Lehmann's and Ritz's bounds from two functions for a quadratic-plus-quartic potential on the line

A particle on the line has H = −d²/dx² + V with V = x⁴/10 + x²/2 (ħ²/2m = 1). E₀ < E₁ < … are its levels among even states. Enclose E₀ and E₁ with 2 × 2 matrices.

Bounds, including those on roots, are rounded outwards (lower ones down, upper ones up). Percentage gaps come from the rounded numbers as printed.

By symmetry all formulas are written for x > 0.

The harmonic potential V₀ = 25x²/16 has levels eₙ = (5/4)(4n + 1). Since
  V − V₀ + 23/8 = x⁴/10 − 17x²/16 + 23/8 = (1/10)(x² − 85/16)² + 27/512 ≥ 0
min–max gives E₂ ≥ 45/4 − 23/8 = 67/8.

Put K = H − 67/8, and take χ₁ = φ = e^(−x²/2) and χ₂ = x²φ. Then Kχ₁ = (x⁴/10 − x²/2 − 59/8)φ and Kχ₂ = (x⁶/10 − x⁴/2 − 27x²/8 − 2)φ. Averaging over the normalized φ², ⟨xⁿ⁺²⟩/⟨xⁿ⟩ = (n + 1)/2, so ⟨x²⟩ = 1/2, ⟨x⁴⟩ = 3/4, ⟨x⁶⟩ = 15/8, ⟨x⁸⟩ = 105/16, ⟨x¹⁰⟩ = 945/32 and ⟨x¹²⟩ = 10395/64. Then
  A₁₁ = (χ₁, Kχ₁) = ⟨x⁴/10 − x²/2 − 59/8⟩ = 3/40 − 1/4 − 59/8 = −151/20
  A₁₂ = (χ₁, Kχ₂) = ⟨x⁶/10 − x⁴/2 − 27x²/8 − 2⟩ = 3/16 − 3/8 − 27/16 − 2 = −31/8
  A₂₂ = (χ₂, Kχ₂) = ⟨x⁸/10 − x⁶/2 − 27x⁴/8 − 2x²⟩ = 21/32 − 15/16 − 81/32 − 1 = −61/16
  B₁₁ = (Kχ₁, Kχ₁) = ⟨x⁸/100 − x⁶/10 − 49x⁴/40 + 59x²/8 + 3481/64⟩ = 21/320 − 3/16 − 147/160 + 59/16 + 3481/64 = 4563/80
  B₁₂ = (Kχ₁, Kχ₂) = ⟨x¹⁰/100 − x⁸/10 − 33x⁶/40 + 207x⁴/40 + 1657x²/64 + 59/4⟩ = 189/640 − 21/32 − 99/64 + 621/160 + 1657/128 + 59/4 = 4747/160
  B₂₂ = (Kχ₂, Kχ₂) = ⟨x¹²/100 − x¹⁰/10 − 17x⁸/40 + 119x⁶/40 + 857x⁴/64 + 27x²/2 + 4⟩ = 2079/1280 − 189/64 − 357/128 + 357/64 + 2571/256 + 27/4 + 4 = 7121/320
and the overlaps are S = [[1, 1/2], [1/2, 3/4]]. A is negative definite, with determinant 2203/160.

Write E = 67/8 − s. Ritz's det(A + sS) = 0 is 80s² − 896s + 2203 = 0, with roots of at least 7.55512 and 3.64487. Lehmann's det(B + sA) = 0 is 176240s² − 1990832s + 4979557 = 0, with roots of at most 7.5576 and 3.73855. The latter is Ritz's method for 1/K on the vectors Kχ, and gives lower bounds on E₀ and E₁, since K has no third negative level.

So 0.81740 ≤ E₀ ≤ 0.81988 and 4.63645 ≤ E₁ ≤ 4.73013, gaps of 0.064% and 2.4% of the numerical spacing. The uncertified numerical values are 0.817838 and 4.693282.